Lehmann's bounds on four ¹Σ⁺ levels of HeH₃³⁺ (line, R = 3 bohr)

Two electrons move in the continuum around fixed nuclei: He, H(1), H(2) and H(3) lie on a line in that order, with spacing R, where R = 3. In atomic units Ĥ = h₁ + h₂ + 1/r₁₂, with h = −∇²/2 − 2/r_He − 1/r_H(1) − 1/r_H(2) − 1/r_H(3). Energies omit the nuclear repulsion, 2·1/3 + 2/3 + 1/6 + 2/6 + 2/9 ≈ 2.056. The point group is C∞v, of whose rotations about the z axis only multiples of 45° are used to sort the states. In the sector ¹Σ⁺ (totally symmetric), the levels are E₀ ≤ E₁ ≤ …, with each multiplet counted once. Enclose the lowest few together.

Energy bounds are rounded outwards (lower ones and ρ down, upper ones up), and certified gaps are rounded up. Heights above E₀ and their percentages come from the printed bounds.

The states of h below −0.601 are counted by the eigenvalues above 1 of its Birman–Schwinger kernel. Expanding that in 2024 Sturmians, with a bound on the rest, shows that eigenvalue number 24 is at most 0.997, so there are only 23: 9×σ + 5×π + 2×δ. Gaussian orbitals |i⟩ approximate those, and 5×σ + 2×π more allow for correlation. Bounds on their residuals prove h ≥ Σ eᵢ|i⟩⟨i| − 0.601(1 − P), where P projects on all 32. These are the main ones used below, with their radius about the centre of charge, their mean inverse distance from each kind of centre (which shows where they sit) and their e:

orbital | √⟨r²⟩ | ⟨1/r_He⟩ | ⟨1/r_H(1)⟩ | ⟨1/r_H(2)⟩ | ⟨1/r_H(3)⟩ | e
1σ | 3.66 | 2.00 | 0.34 | 0.17 | 0.11 | −2.6337
2σ | 1.84 | 0.34 | 0.97 | 0.43 | 0.19 | −1.6664
3σ | 3.07 | 0.22 | 0.43 | 0.89 | 0.37 | −1.4645
4σ | 4.97 | 0.17 | 0.24 | 0.42 | 0.90 | −1.1886
5σ | 3.5 | 0.48 | 0.52 | 0.33 | 0.23 | −1.0017
6σ | 5.0 | 0.51 | 0.26 | 0.18 | 0.12 | −0.9668
7σ | 4.2 | 0.26 | 0.34 | 0.32 | 0.18 | −0.8402

Without repulsion a configuration has its bare energy, the sum of its e. A state with an electron outside P is only known to lie above −2.6337 − 0.601 = −3.2347, a ceiling on every bound from these orbitals. Bazley's projection restores part of the repulsion: by Cauchy–Schwarz, 1/r₁₂ is at least the operator that is (Q r₁₂ Q)⁻¹ on a set Q of configurations and 0 elsewhere, so that replacement lowers every level.

Alone in Q, a configuration is lifted by 1/⟨r₁₂⟩, which is less than its true ⟨1/r₁₂⟩, while the others stay at their bare energies. The lowest few are:

sector | configuration | bare | ⟨r₁₂⟩ | bare + 1/⟨r₁₂⟩ | ⟨1/r₁₂⟩
¹Σ⁺ | (1σ)² | −2.6337 − 2.6337 = −5.2674 | 1.095 | −4.35 | 1.25
¹Σ⁺ | 1σ 2σ | −2.6337 − 1.6664 = −4.3001 | 3.568 | −4.02 | 0.346
¹Σ⁺ | 1σ 3σ | −2.6337 − 1.4645 = −4.0982 | 5.771 | −3.92 | 0.223
¹Σ⁺ | 1σ 4σ | −2.6337 − 1.1886 = −3.8223 | 7.864 | −3.70 | 0.168
¹Σ⁺ | 1σ 5σ | −2.6337 − 1.0017 = −3.6354 | 3.548 | −3.35 | 0.465
¹Σ⁺ | 1σ 6σ | −2.6337 − 0.9668 = −3.6005 | 2.834 | −3.25 | 0.511
¹Σ⁺ | 1σ 7σ | −2.6337 − 0.8402 = −3.4739 | 5.134 | −3.28 | 0.250

That projection supplies a ρ ≤ Eₙ. Take the lowest n Ritz functions ψ of K correlated Gaussians, with upper bounds λ and residuals r = (Ĥ − λ)ψ. If their matrix of (Ĥ − x)(Ĥ − ρ) has k negative eigenvalues, then at least k levels lie between x and ρ, so Eₙ₋ₖ > x. That is Lehmann's bound. Even with half its kinetic energy, h is certified to stay above −6. So with T the electrons' kinetic energy and any s > 0, Ĥ + c ≥ (T + s)/2 for c = 12 + s/2. Dividing the product by Ĥ + c gives a weighted bound, in which (ρ + c)μ takes the place of ‖r‖² when x is near λ, for a certified μ ≥ 2⟨r|(T + s)⁻¹|r⟩. For comparison, "one by one" estimates the gap from applying that to single functions from the top down, each taking as its ρ the better of the result for the level above and Bazley's bound on it.

¹Σ⁺ has 14·15/2 (σ⊗σ) + 7·8/2 (π⊗π) + 2·3/2 (δ⊗δ) = 136 configurations. With Q made from the lowest orbitals:

orbitals | size of Q | E₀ ≥ | E₁ ≥ | E₂ ≥ | E₃ ≥ | E₄ ≥
1 | 1 | −4.3541 | −4.3001 | −4.0982 | −3.8223 | −3.6354
2 | 3 | −4.3529 | −4.0982 | −4.0114 | −3.8223 | −3.6354
3 | 6 | −4.3519 | −4.0258 | −3.8733 | −3.8223 | −3.6354
4 | 10 | −4.3513 | −4.0257 | −3.8700 | −3.6795 | −3.6354
7 | 16 | −4.3410 | −4.0248 | −3.8655 | −3.6766 | −3.6005
11 | 31 | −4.3290 | −4.0235 | −3.8629 | −3.6751 | −3.3392
23 | 63 | −4.3264 | −4.0231 | −3.8615 | −3.6734 | −3.3042
27 | 90 | −4.2935 | −4.0209 | −3.8582 | −3.6725 | −3.3018
32 | 136 | −4.2673 | −4.0196 | −3.8547 | −3.6714 | −3.3012

Take n = 4, ρ = −3.302, s = 5 and c = 14.5. In brackets is each Ritz value's gap to its weighted lower bound, with both rounded outwards:

K | λ₀ | λ₁ | λ₂ | λ₃ | seconds
8 | −4.074 (4.402) | −3.871 (3.069) | −3.689 (2.510) | −3.503 (2.320) | 0.4
16 | −4.125 (1.135) | −3.958 (1.005) | −3.786 (0.967) | −3.612 (0.919) | 0.7
32 | −4.155 (0.140) | −3.982 (0.225) | −3.813 (0.336) | −3.636 (0.444) | 1.6
64 | −4.159 (0.034) | −3.987 (0.037) | −3.820 (0.052) | −3.645 (0.075) | 4.4
128 | −4.1608 (0.0030) | −3.9887 (0.0033) | −3.8212 (0.0063) | −3.646 (0.011) | 15
256 | −4.16091 (0.00021) | −3.98878 (0.00045) | −3.82138 (0.00080) | −3.6465 (0.0017) | 58

At K = 256, the certified gaps compare with the estimates from the matrix's diagonal alone:

level | ‖r‖²/(ρ − λ) | unweighted gap | μ(ρ + c)/(ρ − λ) | weighted gap | one by one
E₀ | 0.193/0.85891 ≈ 0.22 | 0.31 | 1.56×10⁻⁵·11.198/0.85891 ≈ 0.00020 | 0.00021 | 0.00096
E₁ | 0.165/0.68678 ≈ 0.24 | 0.41 | 2.67×10⁻⁵·11.198/0.68678 ≈ 0.00044 | 0.00045 | 0.0017
E₂ | 0.202/0.51938 ≈ 0.39 | 0.41 | 3.67×10⁻⁵·11.198/0.51938 ≈ 0.00079 | 0.00080 | 0.0023
E₃ | 0.269/0.3445 ≈ 0.78 | 0.53 | 4.73×10⁻⁵·11.198/0.3445 ≈ 0.0015 | 0.0017 | 0.0015

Unweighted, λ − ‖r‖²/(ρ − λ) is lower for the top function (about −4.43) than for the first (−4.38), and counting down from ρ gives the lowest bound to E₀.

level | leading configurations (uncertified) | best enclosure | height above E₀
E₀ | (1σ)² 81%, 1σ 2σ 13% | [−4.16112, −4.16091] | —
E₁ | 1σ 2σ 56%, 1σ 3σ 36% | [−3.98923, −3.98878] | [0.17168, 0.17234] (±0.19%)
E₂ | 1σ 3σ 55%, 1σ 2σ 25% | [−3.82218, −3.82138] | [0.33873, 0.33974] (±0.15%)
E₃ | 1σ 4σ 82%, 1σ 5σ 8% | [−3.6482, −3.6465] | [0.51271, 0.51462] (±0.19%)